Where Temple's bound loses for ¹Σ⁺, ³Σ⁺ and ³Π in NeH⁹⁺ at R = 0.3 bohr

Two electrons move in the continuum around fixed nuclei: Ne and H are a distance R apart, where R = 0.3. In atomic units Ĥ = h₁ + h₂ + 1/r₁₂, with h = −∇²/2 − 10/r_Ne − 1/r_H. Energies omit the nuclear repulsion, 10/0.3 ≈ 33.333. The point group is C∞v, of whose rotations about the z axis only multiples of 45° are used to sort the states. In each of the sectors ¹Σ⁺ (totally symmetric), ³Σ⁺ and ³Π (transforming like x), the levels are E₀ ≤ E₁ ≤ …, with each multiplet counted once. How is a trial function's residual spread over kinetic energy, and what does weighting it gain?

Bounds are rounded outwards (lower ones and ρ down, upper ones up), and gaps and percentages come from the printed numbers. Gaps, w and w·m are rounded up, and shares of ‖r‖² down.

Certified lower bounds on the levels of h include −53.334 (1σ), −15.773 (2σ), −14.570 (1π), −14.061 (3σ), −6.882 (4σ), −6.749 (2π) and −6.560 (3π). Their sums bound the levels of Ĥ, as the repulsion is positive. Bazley's projection, 1/r₁₂ ≥ (Q r₁₂ Q)⁻¹ with Q spanned by the pairs of 43 orbitals, restores part of it:

sector | some low configurations without repulsion | Bazley's E₀ ≥ | Bazley's E₁ ≥
¹Σ⁺ | (1σ)² −106.668, 1σ 2σ −69.107, 1σ 3σ −67.395 | −100.970 | −66.504
³Σ⁺ | 1σ 2σ −69.107, 1σ 3σ −67.395, 1σ 4σ −60.216 | −66.843 | −65.425
³Π | 1σ 1π −67.904, 1σ 2π −60.083, 1σ 3π −59.894 | −65.640 | −58.945

For a normalized ψ of K symmetrized correlated Gaussians, λ = ⟨Ĥ⟩ is an upper bound and r = (Ĥ − λ)ψ is the residual. If λ < ρ ≤ E₁, then (Ĥ − E₀)(Ĥ − ρ) ≥ 0, which gives Temple's E₀ ≥ λ − ‖r‖²/(ρ − λ). Even with half its kinetic energy, h is certified to stay above −105. So with T the electrons' kinetic energy and any s > 0, Ĥ + c ≥ (T + s)/2 for c = 210 + s/2. Dividing the product by Ĥ + c discounts the residual's short wavelengths, and gives the weighted bound E₀ ≥ λ − μ(ρ + c)/(ρ − λ) for a certified μ ≥ 2⟨r|(T + s)⁻¹|r⟩. Both norms are rounded up far enough to cover the rounding of λ.

Both norms come from m(t) = ⟨r|exp(−tT)|r⟩, in which kinetic energies above about 1/t are damped: ‖r‖² = m(0), and μ must be at least 2∫exp(−st)m(t)dt over t > 0. That integrand is convex, so trapezoids overestimate it, and any μ ≥ Σ w·m will do. The weight w is exp(−st) times the lengths of the intervals beside t, with 2/s for the unbounded one. Each sector's first table has m for several bases, and that sum for the largest, all rounded up. Its second compares some smaller bases' gaps with their error, estimated by the height δ of their λ above the best one.

¹Σ⁺ has ρ = −66.51, s = 50 and c = 235:

t | m, K = 8 | m, K = 32 | m, K = 128 | w | w·m
0 | 1120 | 244 | 51.2 | 1.00×10⁻⁸ | 5.12×10⁻⁷
1×10⁻⁸ | not computed | not computed | 13.1 | 5.00×10⁻⁸ | 6.55×10⁻⁷
5×10⁻⁸ | not computed | not computed | 2.14 | 1.90×10⁻⁷ | 4.07×10⁻⁷
2×10⁻⁷ | not computed | 71.4 | 0.343 | 9.50×10⁻⁷ | 3.26×10⁻⁷
1×10⁻⁶ | not computed | 17.5 | 0.0741 | 4.80×10⁻⁶ | 3.56×10⁻⁷
5×10⁻⁶ | 330 | 4.46 | 0.0195 | 1.90×10⁻⁵ | 3.71×10⁻⁷
2×10⁻⁵ | 125 | 1.62 | 0.00752 | 9.50×10⁻⁵ | 7.15×10⁻⁷
0.0001 | 42.3 | 0.488 | 0.00219 | 0.000478 | 1.05×10⁻⁶
0.0005 | 11.5 | 0.115 | 0.000492 | 0.00186 | 9.16×10⁻⁷
0.002 | 3.03 | 0.0231 | 8.48×10⁻⁵ | 0.00860 | 7.30×10⁻⁷
0.01 | 0.519 | 0.00252 | 4.62×10⁻⁶ | 0.0292 | 1.35×10⁻⁷

The sum is at most 6.18×10⁻⁶. With μ = 6.18×10⁻⁶ and λ = −100.5493726 the gap is 6.18×10⁻⁶·168.49/34.0393726 ≤ 0.0000306, against Temple's 51.2/34.0393726 ≤ 1.51. So E₀ ∈ [−100.5494032, −100.5493726].

K | λ | δ | ‖r‖² | μ | Temple gap/δ | weighted gap/δ
2 | −98.447 | 2.10 | 5080 | 4.66 | 76 | 12
4 | −100.052 | 0.497 | 3430 | 1.17 | 206 | 12
8 | −100.502 | 0.0474 | 1120 | 0.107 | 695 | 11
16 | −100.5435 | 0.00587 | 574 | 0.0139 | 2873 | 12
32 | −100.54894 | 0.000433 | 244 | 0.00116 | 16555 | 13

³Σ⁺ has ρ = −65.43, s = 50 and c = 235:

t | m, K = 16 | m, K = 64 | m, K = 256 | w | w·m
0 | 827 | 109 | 36.4 | 5.00×10⁻⁸ | 1.82×10⁻⁶
5×10⁻⁸ | not computed | not computed | 3.89 | 2.00×10⁻⁷ | 7.78×10⁻⁷
2×10⁻⁷ | not computed | not computed | 0.773 | 9.50×10⁻⁷ | 7.35×10⁻⁷
1×10⁻⁶ | not computed | 11.1 | 0.174 | 4.80×10⁻⁶ | 8.36×10⁻⁷
5×10⁻⁶ | not computed | 3.21 | 0.0693 | 1.90×10⁻⁵ | 1.32×10⁻⁶
2×10⁻⁵ | 172 | 1.11 | 0.0298 | 9.50×10⁻⁵ | 2.84×10⁻⁶
0.0001 | 58.6 | 0.378 | 0.0102 | 0.000478 | 4.88×10⁻⁶
0.0005 | 14.6 | 0.107 | 0.00325 | 0.00186 | 6.05×10⁻⁶
0.002 | 3.67 | 0.0264 | 0.000954 | 0.00860 | 8.21×10⁻⁶
0.01 | 0.590 | 0.00404 | 0.000145 | 0.0292 | 4.24×10⁻⁶

The sum is at most 3.18×10⁻⁵. With μ = 3.18×10⁻⁵ and λ = −66.81600 the gap is 3.18×10⁻⁵·169.57/1.38600 ≤ 0.00390, against Temple's 36.4/1.38600 ≤ 26.3. So E₀ ∈ [−66.81990, −66.81600].

K | λ | δ | ‖r‖² | μ | Temple gap/δ | weighted gap/δ
4 | −65.720 | 1.10 | 2180 | 0.962 | 6834 | 511
8 | −66.466 | 0.350 | 1420 | 0.489 | 3916 | 229
16 | −66.751 | 0.0650 | 827 | 0.138 | 9631 | 273

³Π has ρ = −58.95, s = 50 and c = 235 (its Gaussians also reach ³Φ, which Bazley's bound puts above −56.534):

t | m, K = 8 | m, K = 32 | m, K = 128 | w | w·m
0 | 1100 | 188 | 52.9 | 2.00×10⁻⁷ | 1.06×10⁻⁵
2×10⁻⁷ | not computed | not computed | 2.58 | 1.00×10⁻⁶ | 2.58×10⁻⁶
1×10⁻⁶ | not computed | 27.9 | 0.570 | 4.80×10⁻⁶ | 2.74×10⁻⁶
5×10⁻⁶ | not computed | 6.02 | 0.173 | 1.90×10⁻⁵ | 3.29×10⁻⁶
2×10⁻⁵ | 300 | 1.84 | 0.0712 | 9.50×10⁻⁵ | 6.77×10⁻⁶
0.0001 | 63.8 | 0.539 | 0.0260 | 0.000478 | 1.25×10⁻⁵
0.0005 | 14.0 | 0.156 | 0.00936 | 0.00186 | 1.75×10⁻⁵
0.002 | 4.28 | 0.0443 | 0.00280 | 0.00860 | 2.41×10⁻⁵
0.01 | 0.803 | 0.00655 | 0.000413 | 0.0292 | 1.21×10⁻⁵

The sum is at most 9.22×10⁻⁵. With μ = 9.22×10⁻⁵ and λ = −65.61130 the gap is 9.22×10⁻⁵·176.05/6.66130 ≤ 0.00244, against Temple's 52.9/6.66130 ≤ 7.95. So E₀ ∈ [−65.61374, −65.61130].

K | λ | δ | ‖r‖² | μ | Temple gap/δ | weighted gap/δ
2 | −63.452 | 2.16 | 2810 | 3.48 | 289 | 63
4 | −65.078 | 0.533 | 2040 | 1.01 | 625 | 54
8 | −65.538 | 0.0733 | 1100 | 0.169 | 2278 | 62

At most 2.72 m(t) of ‖r‖² can lie at kinetic energies T < 1/t, so the rest lies higher. That share is shown for the largest basis, using a lower bound on its ‖r‖². The table also gives the factors by which the error and the two norms fall as K grows, and the enclosure's width relative to the ionization energy (the ion's ground energy, from a separate trial function, less this level's upper bound: −53.327 + 100.549 = 47.222 for ¹Σ⁺, −53.327 + 66.816 = 13.489 for ³Σ⁺, −53.327 + 65.611 = 12.284 for ³Π).

sector | share of ‖r‖² | K | δ falls by | μ by | ‖r‖² by | width | seconds for the largest basis
¹Σ⁺ | 1 − 2.72·2.14/51.0 ≥ 88% at T > 20000000 | 8 → 32 | 109 | 92 | 4.6 | 0.000065% | 9.4
³Σ⁺ | 1 − 2.72·3.89/36.3 ≥ 70% at T > 20000000 | 4 → 16 | 17 | 7.0 | 2.6 | 0.029% | 35
³Π | 1 − 2.72·2.58/52.8 ≥ 86% at T > 5000000 | 2 → 8 | 29 | 21 | 2.6 | 0.020% | 17